The order of the low levels of BeH₃⁵⁺ (75° rhombus, R = 1.25 bohr)

Two electrons move in the continuum around fixed nuclei: H(1), Be, H(2) and H(3) go round a rhombus of side R, whose angle at H(1) is 75°, where R = 1.25. In atomic units Ĥ = h₁ + h₂ + 1/r₁₂, with h = −∇²/2 − 1/r_H(1) − 4/r_Be − 1/r_H(2) − 1/r_H(3). Energies omit the nuclear repulsion, 2·1/1.25 + 2·4/1.25 + 4/1.522 + 1/1.983 ≈ 11.132. The point group is C2v, with H(1) at (0, 0.99, −0.33), Be at (0, 0, 0.43), H(2) at (0, −0.99, −0.33) and H(3) at (0, 0, −1.09). Levels are numbered 1¹A₁, 2¹A₁, … in each sector. How much of their order can be proved?

Bounds are rounded outwards (lower ones down, upper ones up). Gaps come from the printed numbers.

The states of h below −1.1 are counted by the eigenvalues above 1 of its Birman–Schwinger kernel. Expanding that in 2024 Sturmians, with a bound on the rest, shows that eigenvalue number 31 is at most 0.973, so there are only 30: 13×a₁ + 7×b₂ + 7×b₁ + 3×a₂. Gaussian orbitals |i⟩ approximate those, and 4×a₁ + 2×b₂ + b₁ more allow for correlation. Bounds on their residuals prove h ≥ Σ eᵢ|i⟩⟨i| − 1.1(1 − P), where P projects on all 37. These are the main ones used below, with their radius about the centre of charge, their mean inverse distance from each kind of centre (which shows where they sit) and their e:

orbital | √⟨r²⟩ | ⟨1/r_H(1)⟩ | ⟨1/r_Be⟩ | ⟨1/r_H(3)⟩ | e
1a₁ | 0.600 | 0.81 | 3.99 | 0.67 | −10.274
2a₁ | 1.07 | 1.01 | 1.08 | 1.23 | −4.970
1b₂ | 1.17 | 1.07 | 1.04 | 0.70 | −4.476
1b₁ | 1.20 | 0.71 | 1.10 | 0.65 | −3.957
3a₁ | 1.5 | 0.63 | 1.10 | 0.51 | −3.588
4a₁ | 1.6 | 0.75 | 0.77 | 1.17 | −2.984
2b₂ | 1.6 | 0.77 | 0.79 | 0.67 | −2.772
5a₁ | 1.8 | 0.71 | 0.73 | 0.61 | −2.535

Without repulsion a configuration has its bare energy, the sum of its e. A state with an electron outside P is only known to lie above −10.274 − 1.1 = −11.374, a ceiling on every bound from these orbitals. Bazley's projection restores part of the repulsion: by Cauchy–Schwarz, 1/r₁₂ is at least the operator that is (Q r₁₂ Q)⁻¹ on a set Q of configurations and 0 elsewhere, so that replacement lowers every level. Here Q holds all 1369 products, and the true Ĥ in the same space gives upper bounds (63 s). Each gap is relative to the level's distance below the one-electron ion at −10.271.

level | leading configuration (uncertified) | its bare energy | lower | upper | gap
1¹A₁ | (1a₁)² 98% | −10.274 − 10.274 = −20.548 | −18.421 | −18.197 | 2.8%
1³A₁ | 1a₁ 2a₁ 98% | −10.274 − 4.970 = −15.244 | −14.404 | −14.385 | 0.46%
2¹A₁ | 1a₁ 2a₁ 96% | −10.274 − 4.970 = −15.244 | −14.288 | −14.228 | 1.5%
1³B₂ | 1a₁ 1b₂ 98% | −10.274 − 4.476 = −14.750 | −13.866 | −13.842 | 0.67%
1¹B₂ | 1a₁ 1b₂ 96% | −10.274 − 4.476 = −14.750 | −13.794 | −13.749 | 1.3%
1³B₁ | 1a₁ 1b₁ 97% | −10.274 − 3.957 = −14.231 | −13.323 | −13.296 | 0.89%
1¹B₁ | 1a₁ 1b₁ 94% | −10.274 − 3.957 = −14.231 | −13.245 | −13.190 | 1.9%
2³A₁ | 1a₁ 3a₁ 96% | −10.274 − 3.588 = −13.862 | −13.045 | −13.024 | 0.76%
3¹A₁ | 1a₁ 3a₁ 90% | −10.274 − 3.588 = −13.862 | −12.954 | −12.898 | 2.1%
3³A₁ | 1a₁ 4a₁ 94% | −10.274 − 2.984 = −13.258 | −12.587 | −12.556 | 1.4%
4¹A₁ | 1a₁ 4a₁ 90% | −10.274 − 2.984 = −13.258 | −12.551 | −12.500 | 2.3%
2³B₂ | 1a₁ 2b₂ 95% | −10.274 − 2.772 = −13.046 | −12.364 | −12.334 | 1.5%
2¹B₂ | 1a₁ 2b₂ 91% | −10.274 − 2.772 = −13.046 | −12.336 | −12.290 | 2.3%
4³A₁ | 1a₁ 5a₁ 91% | −10.274 − 2.535 = −12.809 | −12.213 | −12.186 | 1.4%

The same calculation puts every other level at −12.182 or above, so exactly 7·1 + 7·3 = 28 states lie lower, counting each level's spin and spatial degeneracy. The proved order is 1¹A₁ < 1³A₁ < 2¹A₁ < 1³B₂ < 1¹B₂ < 1³B₁ < 1¹B₁ < 2³A₁ < 3¹A₁ < 3³A₁ < 4¹A₁ < {2³B₂, 2¹B₂} < 4³A₁, with overlapping enclosures in braces.

Separate Temple–Lehmann bounds with correlated Gaussians narrow 1¹A₁ to [−18.2107951, −18.2107567], 1³A₁ to [−14.387853, −14.387639], 2¹A₁ to [−14.23702, −14.23619] and 1³B₂ to [−13.845642, −13.845530].

Where one configuration makes up at least half of both a triplet and a singlet of the same symmetry, the best of these enclosures test Hund's rule. The means are those of the pure configuration in each spin:

configuration | levels | ⟨r₁₂⟩ | ⟨1/r₁₂⟩ | singlet − triplet | lower level
1a₁ 2a₁ | 1³A₁, 2¹A₁ | 1.31, 1.25 | 0.887, 1.08 | [0.150619, 0.151663] | triplet
1a₁ 1b₂ | 1³B₂, 1¹B₂ | 1.25, 1.17 | 0.943, 1.09 | [0.051530, 0.096642] | triplet
1a₁ 1b₁ | 1³B₁, 1¹B₁ | 1.21, 1.13 | 0.983, 1.15 | [0.051, 0.133] | triplet
1a₁ 3a₁ | 2³A₁, 3¹A₁ | 1.34, 1.30 | 0.881, 1.06 | [0.070, 0.147] | triplet
1a₁ 4a₁ | 3³A₁, 4¹A₁ | 1.71, 1.69 | 0.714, 0.781 | [0.005, 0.087] | triplet
1a₁ 2b₂ | 2³B₂, 2¹B₂ | 1.65, 1.63 | 0.741, 0.806 | [−0.002, 0.074] | undecided